Which operators carry a lower bound: 3 electrons in 3 orbitals of the radical BC=[C]C=O with its B–H7 bond stretched to 2.55 Å

The radical C₃H₄BO (SMILES BC=[C]C=O, with its heavy atoms numbered from the left), with its B–H7 bond stretched from 1.17 to 2.55 Å. We keep 3 electrons in 3 localized ROHF/6-31G* orbitals of the doublet, and freeze the other 32. Filled in the mean field: 1 = σ(B–H7). Half filled: 2 = p(C3) − p(O). Empty: 3 = σ*(B–H7).

Let a_p and b_p remove an up and a down electron from orbital p, and E_pq = a_p†a_q + b_p†b_q. Then H = Σ h_pq E_pq + ½ Σ (pq|rs) (E_pq E_rs − δ_qr E_ps) is defined by these rounded integrals, with h_pq = h_qp and (pq|rs) = (qp|rs) = (rs|pq). Any others are set to zero. That can drop small repulsion integrals, apart from their mean field, which we add to h. With that and the rounding, this H is only a model of the active space. Energies are in millihartree.
h11 = −876, h22 = −671, h33 = −705, h12 = −1, h13 = 21, h23 = −28
(11|11) = 415, (11|22) = 135, (11|33) = 401, (22|22) = 434, (22|33) = 159, (33|33) = 441
(12|12) = 5, (13|13) = 145, (23|23) = 6
(11|12) = −24, (11|13) = −49, (11|23) = 23, (22|12) = 25, (22|13) = 27, (22|23) = −27, (33|12) = −16, (33|13) = 8, (33|23) = 18
(12|13) = 17, (12|23) = −4, (13|23) = −12

E₀ is the lowest energy of this finite-basis H for 3 electrons with total spin 1/2. ⟨H⟩ is linear in the moments γ_pq = ⟨E_pq⟩ and Γ(pq|rs) = ⟨E_pq E_rs⟩ − δ_qr γ_ps, the spin-free one- and two-electron reduced density matrices (RDMs). As H is real, we can take the state to be real, with γ_pq = γ_qp and Γ(pq|rs) = Γ(rs|pq) = Γ(qp|sr). Minimizing ⟨H⟩ over all values of the moments that meet a chosen set of necessary conditions is a semidefinite program, and gives a lower bound (the variational 2-RDM method, or bootstrap).

Our operators are the excitations E_pq, the triplet excitations M_pq = √6 b_p†a_q, the singlet pairs S_pq = b_q a_p + b_p a_q, the triplet pairs T_pq = √6 a_q a_p, the hole pairs S† and T†, and c_p = √2 a_p and c†. The square roots only clear fractions. Averaging a state over all directions of its spin leaves γ and Γ unchanged, so we always do so, for trial states too. Then γ and Γ determine the averages of our operators' products. Normal ordering gives
⟨M_pq†M_rs⟩ = 3δ_pr γ_qs − Γ(qp|rs) − 2Γ(qs|rp)
⟨S_pq†S_rs⟩ = Γ(pr|qs) + Γ(ps|qr)
⟨T_pq†T_rs⟩ = Γ(pr|qs) − Γ(ps|qr)
For holes, add 2δ_pq w_rs + 2δ_rs w_pq − δ_ps w_rq − δ_rq w_ps to each Γ(pq|rs), where w = δ − γ.

The N-representability conditions that we impose are:
- Sum rules, two for the number of electrons and one for the total spin: R = Σ γ_pp − 3, R_pq = Σ_r Γ(pq|rr) − 2γ_pq and V = Σ Γ(pq|qp) are zero.
- Box bounds: 0 ≤ γ_pp ≤ 2, 0 ≤ Γ(pp|qq) ≤ 4, and any other γ is within ±1 and Γ within ±2.
- ⟨A†A⟩ ≥ 0 for each single operator A above.
- The square O†O has ⟨O†O⟩ ≥ 0 for every real combination O of the operators in a chosen basis, so that their moment matrix ⟨A†B⟩ is positive semidefinite. It has a block for each type of operator, and the constant 1 counts as type E. Complete blocks give the P (S, T), Q (S†, T†) and G (E, M) conditions.

This H is small enough to diagonalize, so we do that first. To make a trial state, we take the main kets of the exact lowest state, and optimize and round their amplitudes. This trial state, which we don't normalize, gives an upper bound. In its kets, pq creates the singlet pair a_p†b_q† + a_q†b_p†, pp creates a_p†b_p†, and a lone p creates a_p†.
ψ = 200|11 2⟩ − 66|33 2⟩ + 12|22 3⟩ − 9|23 1⟩ − 6|33 1⟩ + 5|13 2⟩ − 3|22 1⟩
Its energy is U ≈ −1792.529, and its correlation energy, counted from its first ket, is 50. The orbitals hold 1.79, 1.00 and 0.21 electrons. By the gap we mean U minus the lower bound, and by a gain or loss a rise or fall of the lower bound. We also use E₀ to judge our progress and decide when to stop.

We start with all 43 operators in the basis. The bound is then −1792.718, and the gap is 0.189. Adding the T1 and T2 conditions as well, ⟨O†O + OO†⟩ ≥ 0 for every cubic O, would leave 0.046. The question is which of our operators the bound needs, if we let the gap grow to a limit of about 3.6. Choices are made before rounding, and ties or very near ties are broken arbitrarily. Gains, losses and computed bounds follow from the rounded gaps, so a very small gain or loss shows as zero. Moments, matrix entries, weights and other diagnostics are each rounded from unrounded values, so they can disagree in the last digits, or show as zero when small. Numbers are computed in floating point unless they are called proved. Proved bounds are rounded outwards, and the windows between them come from the printed numbers, as do percentages. By the minimizer we mean the optimal moments, taken near their analytic centre if they aren't unique.

Leaving aside the smallest blocks:
block | operators | gap without it | gap with no other block
E | 10 | 0.189 | 22.36
M | 9 | 1.211 | 153.7
S | 6 | 0.402 | 267.8
S† | 6 | 0.645 | 139.1
T | 3 | 0.189 | 1351
T† | 3 | 0.189 | 1305

The dual solution is a certificate: it writes ⟨H⟩ as the bound plus nonnegative terms, such as weighted squares. A term's slack is its value in ψ, so the slacks add up to the gap and show where the bound, or ψ, falls short. In a tight certificate, an operator's square can therefore have a large weight only if the operator nearly annihilates ψ. A certificate's split into squares isn't unique, so squares that we quote in different places can come from different splits.

These are some of the certificate's main squares:
weight | operator | slack
125 | S13 − 0.11 S22 − 0.07 S23 − 0.06 S11 + … | 0.014
64 | S22† + 0.23 S12† + 0.18 S13† + … | 0.017
56 | S13† − 0.63 S11† + 0.22 S12† − 0.16 S33† + … | 0.009
46 | S22 − 0.36 S23 + … | 0.001
32 | M13 − 0.33 M31 − 0.13 M11 − 0.08 M33 + … | 0.092
30 | S33 + 0.34 S11 + 0.13 S23 − 0.08 S12 | 0.050
12 | S11† + 0.33 S33† + 0.11 S23† − 0.07 S12† | 0.005
To see why S13 and S11 go together, note that S13|13 2⟩ = S11|11 2⟩ and S13|23 1⟩ = −0.5 S11|11 2⟩. In ψ, |13 2⟩, |23 1⟩ and |11 2⟩ have amplitudes 5, −9 and 200, so they cancel in S13 − 0.048 S11. Its square averages to 0.00080 in ψ, against 0.0089 for S13 alone.
Note that S22†|33 1⟩ = −2 S12†|33 2⟩. These kets have amplitudes −6 and −66 in ψ, so they cancel in S22† + 0.18 S12†. Its square averages to 0.000038 in ψ, against 0.0032 for S22† alone.
Note that S11†|33 2⟩ = S33†|11 2⟩. These kets have amplitudes −66 and 200 in ψ, so they cancel in S11† + 0.33 S33†. Its square averages to 0.013 in ψ, against 0.40 for S11† alone.

Losses from leaving out sum rules instead: the R_pp → 0.009; the other R_pq → 0.000; the spin rules → 0.178; all but R → 0.420.

We first remove the whole of blocks E, T, T†, c and c†, which leaves a gap of 0.189. We then try removing each operator in turn, and drop M23, which adds little. That leaves a gap of 0.189. From here we remove one operator at a time. Removing an operator is like adding an infinite ε to its diagonal entry in the moment matrix. As ε grows, the bound falls at the rate Z, the operator's diagonal entry in the certificate's Gram matrix. But Z shrinks as other operators take over, at first over the range r = −Z/(dZ/dε). So Zr is a rough guide to the loss. It is usually too low, and far too low if the others can't take over fully. One extra solve gives Z and r for every operator, from the interior-point solver's Hessian on the central path at a barrier weight of gap/200. The first time, we try every removal by solving again. After that we try the four with the least Zr, five at random, and those that lost least when last tried. We take the one that loses least, and the tables show it with a random sample of the others that we tried.

Next we remove these, with the gap after each: M12 → 0.193; M33 → 0.200.

With 18 operators left, the gap is 0.200. We try 7 removals, and show 5.
operator | Z | r | Zr | loss
M11 | 0.46 | 0.013 | 0.006 | 0.010
M21 | 0.11 | 2.6 | 0.29 | 0.334
S11 | 3.8 | 2.3 | 8.7 | 15.35
S12 | 0.26 | 0.89 | 0.23 | 0.434
S23 | 7.5 | 1.8 | 14 | 20.99
We remove M11, which flips the spin in σ(B–H7).

With 17 operators left, the gap is 0.210. We try 8 removals, and show 6.
operator | Z | r | Zr | loss
M13 | 33 | 1.1 | 36 | 1.145
M21 | 0.10 | 2.7 | 0.27 | 0.425
M32 | 0.024 | 2.6 | 0.062 | 0.129
S12† | 6.5 | 13 | 85 | 28.58
S13† | 50 | 0.0013 | 0.065 | 166.9
S33† | 2.8 | 1.9 | 5.3 | 13.17
We remove M32, which moves an electron from p(C3) − p(O) to σ*(B–H7) and flips its spin. That makes S12 matter more: its loss rises from 0.426 to 4.92.

With 16 operators left, the gap is 0.339. We try 11 removals, and show 6.
operator | Z | r | Zr | loss
M21 | 0.10 | 2.4 | 0.24 | 0.356
M22 | 0.077 | 15 | 1.2 | 1.008
M31 | 3.5 | 0.60 | 2.1 | 1.016
S13 | 130 | 0.0036 | 0.47 | 38.5
S23 | 7.3 | 8.7 | 64 | 21.15
S23† | 0.41 | 0.86 | 0.35 | 0.784
We remove M21, which moves an electron from σ(B–H7) to p(C3) − p(O) and flips its spin.
The new minimizer has Γ(12|23) = 0.14 (0.05 in ψ; coefficient −8 in ⟨H⟩, counting every term with this moment) and Γ(12|13) = −0.072 (−0.054 in ψ; coefficient 34 in ⟨H⟩). For A = M13, B = M31, C = M21 and D = M22,
⟨A†A⟩ = 3γ33 − 2Γ(11|33) − Γ(13|31) = 0.608
⟨A†B⟩ = −3Γ(13|13) = 1.779, ⟨B†B⟩ = 3γ11 − 2Γ(11|33) − Γ(13|31) = 5.36
⟨A†C⟩ = −3Γ(12|13) = 0.216, ⟨B†C⟩ = −2Γ(11|23) − Γ(12|31) = −0.01, ⟨C†C⟩ = 3γ11 − 2Γ(11|22) − Γ(12|21) = 2.70
⟨A†D⟩ = −2Γ(12|23) − Γ(13|22) = −0.336, ⟨B†D⟩ = −2Γ(12|23) − Γ(13|22) = −0.34, ⟨C†D⟩ = 3γ12 − 3Γ(12|22) = 0.03, ⟨D†D⟩ = 3γ22 − 3Γ(22|22) = 2.99
So O = A − 0.33B − 0.1C + 0.1D has ⟨O†O⟩ = −0.015, against 0.020 in ψ.

With 15 operators left, the gap is 0.695. We try 10 removals, and show 6.
operator | Z | r | Zr | loss
M13 | 20 | 0.054 | 1.1 | 0.660
M22 | 0.12 | 6.8 | 0.82 | 0.660
M31 | 2.1 | 0.41 | 0.86 | 0.660
S13 | 121 | 0.0015 | 0.18 | 38.1
S13† | 61 | 0.00075 | 0.046 | 166.4
S23† | 1.0 | 2.6 | 2.6 | 7.45
We remove M13, which moves an electron from σ*(B–H7) to σ(B–H7) and flips its spin.
The new minimizer has Γ(12|23) = 0.27 (0.05 in ψ; coefficient −8 in ⟨H⟩), γ11 = 1.79, γ22 = 1.00, γ33 = 0.208, Γ(11|33) = 0.005, Γ(13|13) = −0.599, Γ(13|22) = 0.05, Γ(13|31) = 0.005 and Γ(22|22) = 0.01. For O = M13 − 0.3 M31 + 0.1 M22,
⟨O†O⟩ = [3γ33 − 2Γ(11|33) − Γ(13|31)] + 0.09[3γ11 − 2Γ(11|33) − Γ(13|31)] + 0.01[3γ22 − 3Γ(22|22)] + 1.8Γ(13|13) − 0.14[2Γ(12|23) + Γ(13|22)] = 0.609 + 0.482 + 0.030 − 1.078 − 0.083 = −0.040, against 0.030 in ψ.

Next we remove these, with the gap after each: M22 → 1.355; M31 → 1.355.

Every removal that we try now would take the gap past our limit, so we stop. A check of all the removals shows that the cheapest, of S12, would raise it to 5.60. We end with these 12 operators, for which the bound is −1793.884 and the gap is 1.355:
Complete blocks: S, S†

Losses don't add. Two operators that can stand in for each other lose more together than the sum, and two that need each other lose less. We try a random 40 of the 54 pairs that share an orbital or a block. These are the three that lose most relative to the sum, the two that lose least, and three more at random:
A | B | without A | without B | without both
S11 | S12† | 22.52 | 29.6 | 126.1
S12 | S12† | 4.24 | 29.6 | 330
S13 | S23† | 37.4 | 6.82 | 96.2
S23 | S23† | 21.50 | 6.82 | 311
S33 | S13† | 25.23 | 165.7 | 192.4
S33 | S33† | 25.23 | 15.76 | 441
S11† | S12† | 157.5 | 29.6 | 172.8
S11† | S13† | 157.5 | 165.7 | 211.9

For comparison, a greedy search upwards from an empty basis picks these, with the gap after each: S11† and S13† → 1082; S33† → 811; S12† → 571; S22† → 372; S23† → 139.1; S12, S22 and S23 → 78.0; S11 and S13 → 26.59; S33 → 1.355.

For a proof in whole numbers, we take the conditions that we chose, and leave out operators or split blocks wherever that loses little. We then search for whole numbers near their sum-of-squares certificate for 20⟨H⟩, by lattice reduction and simulated annealing, having found nothing good enough for 10⟨H⟩. Each Gram matrix Z below is given by its lower triangle. It is positive semidefinite, since in Gaussian elimination every pivot is positive, and so Σ Z_AB ⟨A†B⟩ ≥ 0.

S13: 1695
S33: −97 1073
S22: 190 30 766
S23: −188 79 −286 211
S11: −122 368 −6 41 131
S12: 14 −78 2 −42 −28 19
Pivots: 1695, 1067, 743, 89, 0.02, 0.11

S13†: 1959
S11†: −678 1156
S22†: −230 31 1002
S12†: 326 −172 288 191
S33†: −133 357 0 −42 114
S23†: −52 129 −44 −38 41 19
Pivots: 1959, 921, 972, 26, 0.01, 0.02

Single squares, with |O|² = O†O: 644|T13|²
Sum rules: −7484 R + 1631 R11 − 160 R12 + 1240 R13 + 859 R22 + 240 R23 + 2091 R33 − 55 V
Subtract the averages of all these from 20⟨H⟩. For example, these coefficients of 20⟨H⟩ split as follows:
γ13: 840 = 3320 (S†) − 2480 (sum rules)
γ23: −1120 = −640 (S†) − 480 (sum rules)
Γ(11|13): −1960 = −488 (S) − 2712 (S†) + 1240 (sum rules)
Γ(12|13): 680 = 164 (S) + 516 (S†)
Γ(12|21): 100 = 19 (S) + 191 (S†) − 110 (sum rules)
Γ(13|13): 2900 = 1472 (S) + 1428 (S†)
Γ(13|22): 1080 = −84 (S) − 76 (S†) + 1240 (sum rules)
Γ(22|23): −1080 = −1144 (S) − 176 (S†) + 240 (sum rules)
Γ(23|33): 720 = 316 (S) + 164 (S†) + 240 (sum rules)
Every moment cancels, and the remainder is −35878.
So E₀ ≥ −35878/20. The computed bound was −1793.884, so this shorter proof gives up 0.016.

With the trial state, we have proved −1793.900 ≤ E₀ ≤ −1792.528, a window of 1.372, or 2.7% of ψ's correlation energy. Our earlier diagonalization gave E₀ ≈ −1792.575, so the lower bound is off by 1.325 and the upper by 0.047.